⁹⁶Zr in the d5/2–s1/2–d3/2–g7/2 shell model with a surface delta force, spin 2

⁹⁶Zr is modelled as six neutrons outside an inert ⁹⁰Zr core, in the finite basis of the orbits 1d5/2, 2s1/2, 1d3/2 and 0g7/2 at ε = 0, 1.2, 2 and 2.2 MeV. They interact only through the surface delta force −4πA δ(Ω₁₂), with all radial integrals set to 1 and A = 0.2 MeV. Bound E, the lowest of the 512 levels with spin I = 2.

Bounds are rounded outwards (lower ones down, upper ones up). Gaps come from the printed numbers.

Some diagonal elements of the interaction V, in MeV:
d5/2–d5/2, J = 0, 2, 4: −0.60, −0.14, −0.06
d5/2–s1/2, J = 2, 3: −0.24, 0
d5/2–d3/2, J = 1…4: 0, −0.07, 0, −0.23
s1/2–s1/2, J = 0: −0.20
s1/2–d3/2, J = 1, 2: 0, −0.16
d3/2–d3/2, J = 0, 2: −0.40, −0.08
Between J = 0 pairs in d5/2, s1/2, d3/2, g7/2, V ≈ [−0.60, −0.35, −0.49, −0.69; −0.35, −0.20, −0.28, −0.40; −0.49, −0.28, −0.40, −0.57; −0.69, −0.40, −0.57, −0.80].

Average over all determinants of (d5/2)⁶. Pair counts times means of the unrounded V are 15·(−0.120) for d5/2–d5/2. With Σε = 0, this centroid, taken without regard to spin, is −1.80.

H is the sum over 15 pairs of V + (ε₁ + ε₂)/5, whose lowest eigenvalues are at least −1.521 (J = 0), −0.827 (J = 2), −0.319 (J = 4) and 0.071 (J = 2). So E ≥ 15·(−1.521) ≥ −22.82. By Yang's bound one pair state holds at most 6·16/(2·20) = 12/5 pairs, so filling the multiplets gives E ≥ (12/5)·(−1.521) + 12·(−0.827) + (3/5)·(−0.319) ≥ −13.77.

Minimizing ⟨H⟩ over two-body density matrices that obey necessary conditions gives a lower bound. Coupled to good angular momentum, the matrix has 94 entries, with ⟨I²⟩ = 6 (which fixes the spin only on average). D, Q and G require ⟨O†O⟩ ≥ 0 for O = aa, a†a† and a†a, and T1 and T2 require ⟨O†O + OO†⟩ ≥ 0 for a†a†a† and a†a†a, in blocks labelled by the rank of O. Where a row's optimum clearly violates a block not yet imposed, one is named.
conditions | blocks, largest size | E ≥ | gap | violated eigenvalue | time
D | 7, 8 | −13.19 | 605% | G(1): −1.4 | 40 ms
DQ | 14, 8 | −13.19 | 605% | G(1): −1.4 | 60 ms
DG | 15, 13 | −2.28 | 59% | Q(0): −0.073 | 0.1 s
DQG | 22, 13 | −2.27 | 59% | T2(1/2): −0.035 | 0.1 s
+T1 | 31, 28 | −2.25 | 58% | T2(5/2): −0.019 | 0.4 s
+T2 | 41, 89 | −2.11 | 51% | – | 3 s
From above, diagonalization (3,496 states, 0.2 s) gives −1.10. So −2.11 ≤ E ≤ −1.10 MeV, with the lower bound from the +T2 row, whose own certificate isn't printed. Gaps to that upper bound are shares of 2.00 MeV, the depth of V's lowest eigenvalue.

In the trial state, the DQG certificate's squares make up its gap of 1.17 MeV (G 78%, D 21%, Q 1%). Of its 8 G blocks, these matter most. Listed, from unrounded values, are the lowest eigenvalue at the DQ optimum, the MeV lost if the block is dropped, its squares' value in the trial state, and the main transitions in its leading square.
block | eigenvalue | loss | value | transitions
(1) | −1.38 | 0.79 | 0.15 | 77% g7/2→d5/2, 6% d3/2→s1/2
(3) | −1.18 | 0.28 | 0.43 | 41% g7/2→g7/2, 13% d3/2→d3/2, 12% g7/2→d3/2
(2) | −1.18 | 0.15 | 0.30 | 39% g7/2→d5/2, 16% d3/2→d5/2, 14% d3/2→g7/2
(4) | −0.83 | 0.043 | 0.03 | 53% g7/2→d5/2, 41% d3/2→d5/2

The orbits' occupations (uncertified), and the number of pairs in the fullest J = 0 state:
optimum | d5/2 | s1/2 | d3/2 | g7/2 | pairs
DQ | 2.84 | 0.69 | 0.72 | 1.75 | 9.56
DQG | 5.51 | 0.12 | 0.13 | 0.24 | 1.13
+T1 | 5.51 | 0.13 | 0.12 | 0.24 | 1.14
+T2 | 5.53 | 0.12 | 0.11 | 0.23 | 1.10
diagonalization | 4.78 | 0.98 | 0.10 | 0.13 | 0.68

The lowest level of each of these spins, with the same H, has these two lower bounds and upper bound:
I | DQG | +T2 | E ≤
0 | −2.40 | −2.31 | −2.29
2 | −2.27 | −2.11 | −1.10
4 | −1.86 | −1.54 | −0.18
6 | −1.16 | −0.62 | 0.11
8 | −0.15 | 0.65 | 1.54
10 | 1.18 | 2.28 | 2.51
Above the I = 0 level, I = 2 lies at 0.18 to 1.21, I = 4 lies at 0.75 to 2.13 and I = 6 lies at 1.67 to 2.42 MeV, and I = 8 and 10 lie above it too. A mixture of the I = 0 and 10 trial states has the same ⟨I²⟩ as I = 2 and an energy of at most −2.02, so no further positivity condition could lift that spin's bound above that energy.